(s + p)⊗t₁ᵤ pseudo-Jahn–Teller model: lowest level of a sector

A level |s⟩ (σz = −1) and three degenerate levels |i⟩ (σz = +1) are mixed by three degenerate vibrations aᵢ. Their number of quanta, N = Σaᵢ†aᵢ, has no cut-off, and in units of one quantum
H = N + 1.5σz + 0.4Σᵢ(|s⟩⟨i| + |i⟩⟨s|)(aᵢ + aᵢ†).
Enclose the lowest energy E among the states that H connects to |s⟩ with no quanta.

Bounds are rounded outwards (lower ones down, upper ones up). Gaps, misses and percentage errors come from the printed numbers.

Rotations and reflections leave one state for each N: (Σaᵢ†²)ʲ on the starting state for N = 2j, and Σaᵢ†|i⟩⟨s| on that for N = 2j+1. Raising an |s⟩ state gives Σaᵢaᵢ† = N + 3 as the squared norm, and lowering it gives N. In this chain d(n) = ⟨n|H|n⟩ and β(n) = ⟨n−1|H|n⟩², counting sites from 0.
d(2j) = 2j − 1.5, β(2j) = 0.16(2j).
d(2j+1) = (2j+1) + 1.5 = 2j + 2.5, β(2j+1) = 0.16(2j+3).
Thus d = −1.5, 2.5, 0.5, 4.5, 2.5, 6.5, 4.5, 8.5, … and β = 0, 0.48, 0.32, 0.8, 0.64, 1.12, 0.96, 1.44, ….

For any weight q > 0, a link can lower the energy by at most qψ(n)² + (β/q)ψ(n−1)², by a completed square. So H ≥ diag R, with R(n) = d(n) − q(n) − β(n+1)/q(n+1) and q(0) = 0. The weights q(2j) = 2j and q(2j+1) = 2j+3 give
R(2j) = 2j − 1.5 − 2j − 0.16 = −1.66,
R(2j+1) = 2j + 2.5 − (2j+3) − 0.16 = −0.66.
So R = −1.66, −0.66, −1.66, −0.66, −1.66, … and E ≥ R(0) = −1.66.

Now keep sites 0 to 3 exact. For the tail, q(2j) = 0.8(2j) and q(2j+1) = 0.8(2j+3) give
R(2j) = 2j − 1.5 − 0.8(2j) − 0.2 = 0.4j − 1.7,
R(2j+1) = 2j + 2.5 − 0.8(2j+3) − 0.2 = 0.4j − 0.1.
Beyond site 3, R(n) ≥ R(4) = −0.9 ≥ x = −1.6214, so there the pivots of H − x, eliminated inwards by p(n) = d(n) − x − β(n+1)/p(n+1), are at least q(n). From q(4) = 3.2, rounding down:
p(3): 6.1214 − 0.64/3.2 → 5.9214
p(2): 2.1214 − 0.8/5.9214 → 1.9862
p(1): 4.1214 − 0.32/1.9862 → 3.9602
p(0): 0.1214 − 0.48/3.9602 → 0.0001
All are positive, so E ≥ −1.6214. The state ψ = (100, −17, 5, −1) has Σψ² = 10315 and Σdψ² = −15000 + 722.5 + 12.5 + 4.5 = −14260.5, and the links subtract 2(1700√0.48 + 85√0.32 + 5√0.8) ≥ 2460.6, so ⟨H⟩ ≤ (−14260.5 − 2460.6)/10315 ≤ −1.621.

The coupling lowers the level by S = d(0) − E ≈ 0.121. Each row is a separate certificate, whose pivots keep more digits than the worked ones.
last site kept | lower (pivots) | upper (chain cut there) | gap/S | time
1 | −1.6224 | −1.6166 | 0.048 | 3 ms
2 | −1.62138 | −1.62090 | 0.0040 | 3 ms
3 | −1.621210 | −1.621198 | 9.9e-5 | 4 ms
4 | −1.62120738 | −1.62120694 | 3.6e-6 | 4 ms
5 | −1.6212072405 | −1.6212072328 | 6.4e-8 | 4 ms

The bound −1.66 misses by 32% of S, of which 77% is ⟨R⟩ − R(0) and 23% the dropped squares. Uncertified, ⟨N⟩ ≈ 0.0346 and ⟨σz⟩ ≈ −0.941.

Second-order perturbation theory about site 0 gives −1.5 − 0.48/4 ≈ −1.6200, which is too high by 1.0% of S. Fourth order adds (0.48/4²)(0.48/4 − 0.32/2) ≈ −0.0012, and the sum, −1.6212, is too high by 0.0060% of S.

With the couplings scaled by λ, new round weights, and the miss and S taken from each row's upper bound:
λ | bound from the least R | E | its miss/S
0.25 | −1.51000 | [−1.50751, −1.50750] | 33%
0.5 | −1.54000 | [−1.53008, −1.53007] | 33%
1.5 | −1.8600 | [−1.7762, −1.7761] | 30%
2 | −2.140 | [−2.000, −1.999] | 28%
3 | −2.940 | [−2.678, −2.677] | 22%